A correlation in the three-state Potts model with couplings of both signs on the checkerboard lattice with two types of bond

The infinite checkerboard lattice has sites A and B in each cell (x,y). With a bare letter meaning cell 0, the bonds of type 1 are the translates of A–A(1,0), A–B, A–B(1,0), A–B(0,−1) and A–B(1,−1); those of type 2 are the translates of B–B(0,1). Each site has one of the colours a, b, c, and δᵢⱼ is 1 for equal colours and 0 otherwise. The Boltzmann weight has a factor (3/2)^δᵢⱼ for each bond of type 1 and (3/5)^δᵢⱼ for each bond of type 2. Bound ⟨δᵢⱼ⟩ on sites A and B(1,−1), averaged over the lattice's symmetries, in any periodic Gibbs state.

Bounds are rounded outwards (lower ones down, upper ones up), and the gaps between them come from the printed numbers.

Averaging over lattice symmetries and permuting the colours keeps a state Gibbs. In a Gibbs state any finite set of free sites has Boltzmann probabilities given its boundary (the Dobrushin–Lanford–Ruelle equations), but the boundary's distribution is unknown. So any quantity's average lies between its least and greatest conditional mean, and terms that average to zero by symmetry may be added to it first. The tables give these conditional means, with one boundary state for each distinct row of means, and in each ⟨X⟩ is the wanted average.

Let site 0 = B be free, with the boundary 1 = A, 2 = A(−1,0), 3 = A(0,1), 4 = A(−1,1), 5 = B(0,1), 6 = B(0,−1). Take X = (δ₀₁ + δ₀₂ + δ₀₃ + δ₀₄)/4 and Y = (δ₁₆ + δ₂₆ + δ₃₅ + δ₄₅)/4. By symmetry ⟨X⟩ = ⟨Y⟩.
boundary | odds a:b:c | X | Y | X − (1/13)(X − Y) | X − (1/4)(X − Y)
aaaaaa | 729:400:400 | 0.477 | 1 | 0.517 | 0.608
aaaaab | 243:48:80 | 243/371 | 1/2 | 0.643 | 1829/2968
aaaabb | 2025:144:400 | 0.7882 | 0 | 0.728 | 0.591
aaaabc | 135:16:16 | 135/167 | 0 | 0.746 | 0.606
aaabaa | 243:300:200 | 0.346 | 3/4 | 0.377 | 0.447
aaabab | 81:36:40 | 279/628 | 1/4 | 0.429 | 0.396
aaabac | 27:20:8 | 101/220 | 1/4 | 0.443 | 0.407
aaabba | 81:36:40 | 279/628 | 3/4 | 0.468 | 0.521
aaabbb | 675:108:200 | 0.542 | 1/4 | 0.520 | 0.469
aaabbc | 45:12:8 | 147/260 | 1/4 | 0.541 | 0.487
aaabca | 27:20:8 | 101/220 | 1/2 | 0.462 | 0.469
aaabcb | 45:12:8 | 147/260 | 0 | 0.522 | 0.424
aaabcc | 225:100:24 | 0.555 | 0 | 0.512 | 0.416
aabbaa | 81:225:100 | 153/406 | 1/2 | 0.386 | 0.408
aabbab | 27:27:20 | 27/74 | 0 | 0.337 | 0.274
aabbac | 9:15:4 | 3/7 | 0 | 0.396 | 0.321
aabbba | 27:27:20 | 27/74 | 1 | 0.414 | 0.524
aabbbc | 15:9:4 | 3/7 | 1/2 | 0.434 | 0.446
aabbcc | 25:25:4 | 25/54 | 0 | 0.427 | 0.347
aabcaa | 27:50:50 | 77/254 | 1/2 | 0.318 | 0.352
aabcab | 9:6:10 | 17/50 | 0 | 102/325 | 0.255
aabcba | 9:6:10 | 17/50 | 3/4 | 0.372 | 0.443
aabcbb | 75:18:50 | 109/286 | 1/4 | 0.371 | 0.348
aabcbc | 5:2:2 | 7/18 | 1/4 | 0.378 | 0.354
ababab | 27:27:20 | 27/74 | 1/2 | 0.375 | 0.399
ababac | 9:15:4 | 3/7 | 1/4 | 0.415 | 0.384
abacab | 9:6:10 | 17/50 | 1/2 | 0.352 | 0.380
abacac | 9:10:6 | 17/50 | 1/4 | 0.333 | 0.318
abacbc | 5:2:2 | 7/18 | 0 | 0.359 | 0.292
abaccb | 5:2:2 | 7/18 | 1/2 | 0.397 | 0.417
X − (1/13)(X − Y) is least at aabcab, so ⟨X⟩ ≥ 102/325. X − (1/4)(X − Y) is greatest at aaaaab, so ⟨X⟩ ≤ 1829/2968.

Using every such identity gives a linear program for the boundary states' probabilities. Each row below adds one set of free sites, which replaces any that it contains. Gaps are relative to |⟨δᵢⱼ⟩ − 1/3|, the distance from random states, which is 0.0967 at the last row's midpoint.
region added | unknowns | ⟨δᵢⱼ⟩ ≥ | ⟨δᵢⱼ⟩ ≤ | gap | time
each single site | 88 | 0.342 | 0.537 | 202% | 0.02 s
B(0,−1), A | 1,094 | 0.407 | 0.452 | 47% | 2 s
A, A(1,0) | 1,408 | 0.407 | 0.452 | 47% | 4 s
B, B(0,1) | 1,722 | 0.410 | 0.450 | 41% | 5 s

In row 2, the range is [0.275, 0.636] from one region and its own symmetries alone, the same with identities between single sites and [0.396, 0.464] with those between pairs. The largest shifts, in total variation, that each neighbour alone can cause in a site's distribution sum to as much as 4×0.182 + 2×3/14 ≈ 1.16, so Dobrushin's criterion does not apply. With the weight (3/2)^(δᵢⱼ) changed to w^(δᵢⱼ), row 2 gives [0.355, 0.365] at w = 8/7, [0.371, 0.390] at w = 5/4, [0.465, 0.662] at w = 2 and [0.517, 0.929] at w = 3.